Ising asymmetric ladder, with J₁, J₂, J₃, J₄, J₅, J₆ and h

Each cell of an infinite asymmetric ladder has spins a and b, each ±1. A prime marks a spin of the previous cell, and a double prime one of the cell before that. The energy is the sum over cells of w = J₁ab + J₂aa′ + J₃bb′ + J₄ab′ + J₅ba′ + J₆aa″ − h(a + b). Bound the least energy per cell, E₀, over all sequences, for (J₁, J₂, J₃, J₄, J₅, J₆, h) = (2, 3, 2, 2, 1, 2, 2), (−2, 2, 3, 1, −2, 2, 2) and (2, −1, 2, 3, 2, 2, 4).

Write a cell (a, b) as U = ++, X = +−, Y = −+ or D = −−. A sequence is a walk v → v′ on 16 states, the last two cells, and w(x) is the cost of appending x. For any function u, u(v′) − u(v) telescopes, so E₀ ≥ min [w + u(v′) − u(v)] over all steps. Any cycle's mean cost is an upper bound, and the best u reaches the minimum mean cycle.

For (2, 3, 2, 2, 1, 2, 2), no step is cheaper than appending U to YD, so E₀ ≥ 2 − 3 − 2 − 2 − 1 − 2 − 4 = −12. Let fₖ(v) = min [w + fₖ₋₁(v′)], with f₀ = 0, be the least cost of k steps from v.

v | w(U) | w(X) | w(Y) | w(D) | f₁ | f₂ | f₃ | f₄ | f₅ | f₆
UU | 8 | 2 | −6 | −4 | −6 | −12 | −14 | −20 | −24 | −30
UX | 0 | 2 | −6 | 4 | −6 | −8 | −14 | −18 | −24 | −30
UY | 0 | −2 | −2 | 4 | −2 | −8 | −12 | −18 | −24 | −26
UD | −8 | −2 | −2 | 12 | −8 | −10 | −16 | −18 | −24 | −28
XU | 8 | 2 | −6 | −4 | −6 | −12 | −14 | −20 | −24 | −30
XX | 0 | 2 | −6 | 4 | −6 | −8 | −14 | −18 | −24 | −30
XY | 0 | −2 | −2 | 4 | −2 | −8 | −12 | −18 | −24 | −26
XD | −8 | −2 | −2 | 12 | −8 | −10 | −16 | −18 | −24 | −28
YU | 4 | −2 | −2 | 0 | −2 | −8 | −10 | −16 | −20 | −26
YX | −4 | −2 | −2 | 8 | −4 | −10 | −16 | −18 | −24 | −28
YY | −4 | −6 | 2 | 8 | −6 | −10 | −16 | −22 | −24 | −30
YD | −12 | −6 | 2 | 16 | −12 | −14 | −20 | −22 | −28 | −32
DU | 4 | −2 | −2 | 0 | −2 | −8 | −10 | −16 | −20 | −26
DX | −4 | −2 | −2 | 8 | −4 | −10 | −16 | −18 | −24 | −28
DY | −4 | −6 | 2 | 8 | −6 | −10 | −16 | −22 | −24 | −30
DD | −12 | −6 | 2 | 16 | −12 | −14 | −20 | −22 | −28 | −32

Cutting the walk into free pieces of k steps gives E₀ ≥ min fₖ/k = −12, −7, −20/3, −11/2, −28/5, −16/3. Karp's algorithm finds the cycle (UXYYXUD), which gives E₀ ≤ −32/7, leaving gaps of 36%, 12%, 10%, 4.5%, 5.0%, 3.7%. Gaps are relative to the full range of the energy per cell, from the minimum to the maximum mean cycle, 144/7. Take u = min [fₖ + (32/7)k] over k = 0 to 6. Then no excess Δ = w + u(v′) − u(v) + 32/7 is negative:

v | u | Δ(U) | Δ(X) | Δ(Y) | Δ(D)
UU | −20/7 | 88/7 | 48/7 | 2/7 | 0
UX | −18/7 | 30/7 | 46/7 | 0 | 54/7
UY | −8/7 | 40/7 | 10/7 | 0 | 16/7
UD | −24/7 | 0 | 26/7 | 16/7 | 88/7
XU | −20/7 | 88/7 | 48/7 | 2/7 | 0
XX | −18/7 | 30/7 | 46/7 | 0 | 54/7
XY | −8/7 | 40/7 | 10/7 | 0 | 16/7
XD | −24/7 | 0 | 26/7 | 16/7 | 88/7
YU | 0 | 40/7 | 0 | 10/7 | 8/7
YX | −16/7 | 0 | 16/7 | 26/7 | 80/7
YY | −26/7 | 30/7 | 0 | 46/7 | 62/7
YD | −52/7 | 0 | 26/7 | 72/7 | 144/7
DU | 0 | 40/7 | 0 | 10/7 | 8/7
DX | −16/7 | 0 | 16/7 | 26/7 | 80/7
DY | −26/7 | 30/7 | 0 | 46/7 | 62/7
DD | −52/7 | 0 | 26/7 | 72/7 | 144/7

Δ vanishes along UD → DU → UX → XY → YY → YX → XU → UD, which repeats (UXYYXUD), so E₀ = (−J₁ − J₂ − 5J₃ − J₄ − J₅ − 5J₆ − 2h)/7 = −32/7. No other cycle ties. A cheapest fault, …(UXYYXUD) UXYYXUYYXUD (UXYYXUD)…, pays 2/7 on XU → UY. Now vary h ≥ 0 alone. As E₀ is concave, certificates at the crossings and limits (not shown) prove the whole table.

a ground state | E₀ | range
(UXYYXUD) | (−28 − 2h)/7 | 0 ≤ h ≤ 7/3
(UYYX) | (−7 − h)/2 | 7/3 ≤ h ≤ 5
(UYX) | (−8 − 2h)/3 | 5 ≤ h ≤ 7
(UUY) | (6 − 4h)/3 | 7 ≤ h ≤ 15
(U) | 12 − 2h | h ≥ 15

For (−2, 2, 3, 1, −2, 2, 2), no step is cheaper than appending U to YX, so E₀ ≥ −2 + 2 − 3 − 1 − 2 − 2 − 4 = −12.

v | w(U) | w(X) | w(Y) | w(D) | f₁ | f₂ | f₃ | f₄ | f₅
UU | 0 | 6 | −2 | −4 | −4 | −12 | −18 | −22 | −28
UX | −8 | 10 | −6 | 4 | −8 | −12 | −22 | −26 | −32
UY | 0 | −2 | 6 | −4 | −4 | −16 | −20 | −26 | −32
UD | −8 | 2 | 2 | 4 | −8 | −12 | −16 | −24 | −30
XU | 0 | 6 | −2 | −4 | −4 | −12 | −18 | −22 | −28
XX | −8 | 10 | −6 | 4 | −8 | −12 | −22 | −26 | −32
XY | 0 | −2 | 6 | −4 | −4 | −16 | −20 | −26 | −32
XD | −8 | 2 | 2 | 4 | −8 | −12 | −16 | −24 | −30
YU | −4 | 2 | 2 | 0 | −4 | −8 | −16 | −22 | −26
YX | −12 | 6 | −2 | 8 | −12 | −16 | −24 | −30 | −34
YY | −4 | −6 | 10 | 0 | −6 | −18 | −22 | −30 | −36
YD | −12 | −2 | 6 | 8 | −12 | −16 | −20 | −28 | −34
DU | −4 | 2 | 2 | 0 | −4 | −8 | −16 | −22 | −26
DX | −12 | 6 | −2 | 8 | −12 | −16 | −24 | −30 | −34
DY | −4 | −6 | 10 | 0 | −6 | −18 | −22 | −30 | −36
DD | −12 | −2 | 6 | 8 | −12 | −16 | −20 | −28 | −34

So E₀ ≥ min fₖ/k = −12, −9, −8, −15/2, −36/5. Karp's algorithm finds the cycle (UUYD), which gives E₀ ≤ −11/2, leaving gaps of 42%, 23%, 16%, 13%, 11%. Gaps are relative to the full range, 31/2. Take u = min [fₖ + (11/2)k] over k = 0 to 5. Then no excess Δ = w + u(v′) − u(v) + 11/2 is negative:

v | u | Δ(U) | Δ(X) | Δ(Y) | Δ(D)
UU | −3/2 | 11/2 | 15/2 | 0 | 1/2
UX | −11/2 | 3/2 | 31/2 | 0 | 25/2
UY | −5 | 21/2 | 1/2 | 8 | 0
UD | −5/2 | 0 | 2 | 3/2 | 11/2
XU | −3/2 | 11/2 | 15/2 | 0 | 1/2
XX | −11/2 | 3/2 | 31/2 | 0 | 25/2
XY | −5 | 21/2 | 1/2 | 8 | 0
XD | −5/2 | 0 | 2 | 3/2 | 11/2
YU | 0 | 0 | 2 | 5/2 | 3
YX | −8 | 0 | 14 | 13/2 | 19
YY | −17/2 | 10 | 0 | 31/2 | 15/2
YD | −13/2 | 0 | 2 | 19/2 | 27/2
DU | 0 | 0 | 2 | 5/2 | 3
DX | −8 | 0 | 14 | 13/2 | 19
DY | −17/2 | 10 | 0 | 31/2 | 15/2
DD | −13/2 | 0 | 2 | 19/2 | 27/2

Δ vanishes along YD → DU → UU → UY → YD, which repeats (UUYD), so E₀ = (J₁ − J₄ + J₅ − 2J₆ − h)/2 = −11/2. No other cycle ties. A cheapest fault, …(UUYD) UUDUUYD (UUYD)…, pays 1/2 on UU → UD. Now vary h ≥ 0 alone.

a ground state | E₀ | range
(UXYD) | −5 | 0 ≤ h ≤ 1
(UUYD) | (−9 − h)/2 | 1 ≤ h ≤ 3
(UUD) | (−12 − 2h)/3 | 3 ≤ h ≤ 6
(U) | 4 − 2h | h ≥ 6

For (2, −1, 2, 3, 2, 2, 4), no step is cheaper than appending U to YD, so E₀ ≥ 2 + 1 − 2 − 3 − 2 − 2 − 8 = −14.

v | w(U) | w(X) | w(Y) | w(D) | f₁ | f₂ | f₃ | f₄
UU | 2 | −2 | −2 | 2 | −2 | −10 | −14 | −22
UX | −8 | −4 | 0 | 12 | −8 | −12 | −18 | −22
UY | 0 | 4 | −8 | 4 | −8 | −12 | −20 | −26
UD | −10 | 2 | −6 | 14 | −10 | −16 | −24 | −28
XU | 2 | −2 | −2 | 2 | −2 | −10 | −14 | −22
XX | −8 | −4 | 0 | 12 | −8 | −12 | −18 | −22
XY | 0 | 4 | −8 | 4 | −8 | −12 | −20 | −26
XD | −10 | 2 | −6 | 14 | −10 | −16 | −24 | −28
YU | −2 | −6 | 2 | 6 | −6 | −14 | −18 | −24
YX | −12 | −8 | 4 | 16 | −12 | −16 | −22 | −26
YY | −4 | 0 | −4 | 8 | −4 | −12 | −18 | −22
YD | −14 | −2 | −2 | 18 | −14 | −20 | −28 | −32
DU | −2 | −6 | 2 | 6 | −6 | −14 | −18 | −24
DX | −12 | −8 | 4 | 16 | −12 | −16 | −22 | −26
DY | −4 | 0 | −4 | 8 | −4 | −12 | −18 | −22
DD | −14 | −2 | −2 | 18 | −14 | −20 | −28 | −32

So E₀ ≥ min fₖ/k = −14, −10, −28/3, −8. Karp's algorithm finds the cycle (UXUYY), which gives E₀ ≤ −28/5, leaving gaps of 36%, 19%, 16%, 10%. Gaps are relative to the full range, 118/5. Take u = min [fₖ + (28/5)k] over k = 0 to 4. Then no excess Δ = w + u(v′) − u(v) + 28/5 is negative:

v | u | Δ(U) | Δ(X) | Δ(Y) | Δ(D)
UU | 0 | 38/5 | 6/5 | 0 | 2/5
UX | −12/5 | 0 | 8/5 | 22/5 | 64/5
UY | −18/5 | 32/5 | 34/5 | 0 | 2
UD | −36/5 | 0 | 42/5 | 28/5 | 78/5
XU | 0 | 38/5 | 6/5 | 0 | 2/5
XX | −12/5 | 0 | 8/5 | 22/5 | 64/5
XY | −18/5 | 32/5 | 34/5 | 0 | 2
XD | −36/5 | 0 | 42/5 | 28/5 | 78/5
YU | −14/5 | 32/5 | 0 | 34/5 | 36/5
YX | −32/5 | 0 | 8/5 | 62/5 | 104/5
YY | −6/5 | 0 | 2/5 | 8/5 | 18/5
YD | −56/5 | 0 | 42/5 | 68/5 | 118/5
DU | −14/5 | 32/5 | 0 | 34/5 | 36/5
DX | −32/5 | 0 | 8/5 | 62/5 | 104/5
DY | −6/5 | 0 | 2/5 | 8/5 | 18/5
DD | −56/5 | 0 | 42/5 | 68/5 | 118/5

Δ vanishes along YY → YU → UX → XU → UY → YY, which repeats (UXUYY), so E₀ = (J₂ + J₃ − J₁ − J₄ − J₅ − 3J₆ − 4h)/5 = −28/5. No other cycle ties. A cheapest fault, …(UXUYY) XUYY (UXUYY)…, pays 2/5 on YY → YX. Now vary J₄ alone.

a ground state | E₀ | range
(UXY) | J₄ − 5 | J₄ ≤ −2
(UXYY) | (J₄ − 12)/2 | −2 ≤ J₄ ≤ 10/7
(UXUYY) | (−25 − J₄)/5 | 10/7 ≤ J₄ ≤ 10/3
(UXUD) | (−8 − J₄)/2 | 10/3 ≤ J₄ ≤ 6
(X) | −1 − J₄ | J₄ ≥ 6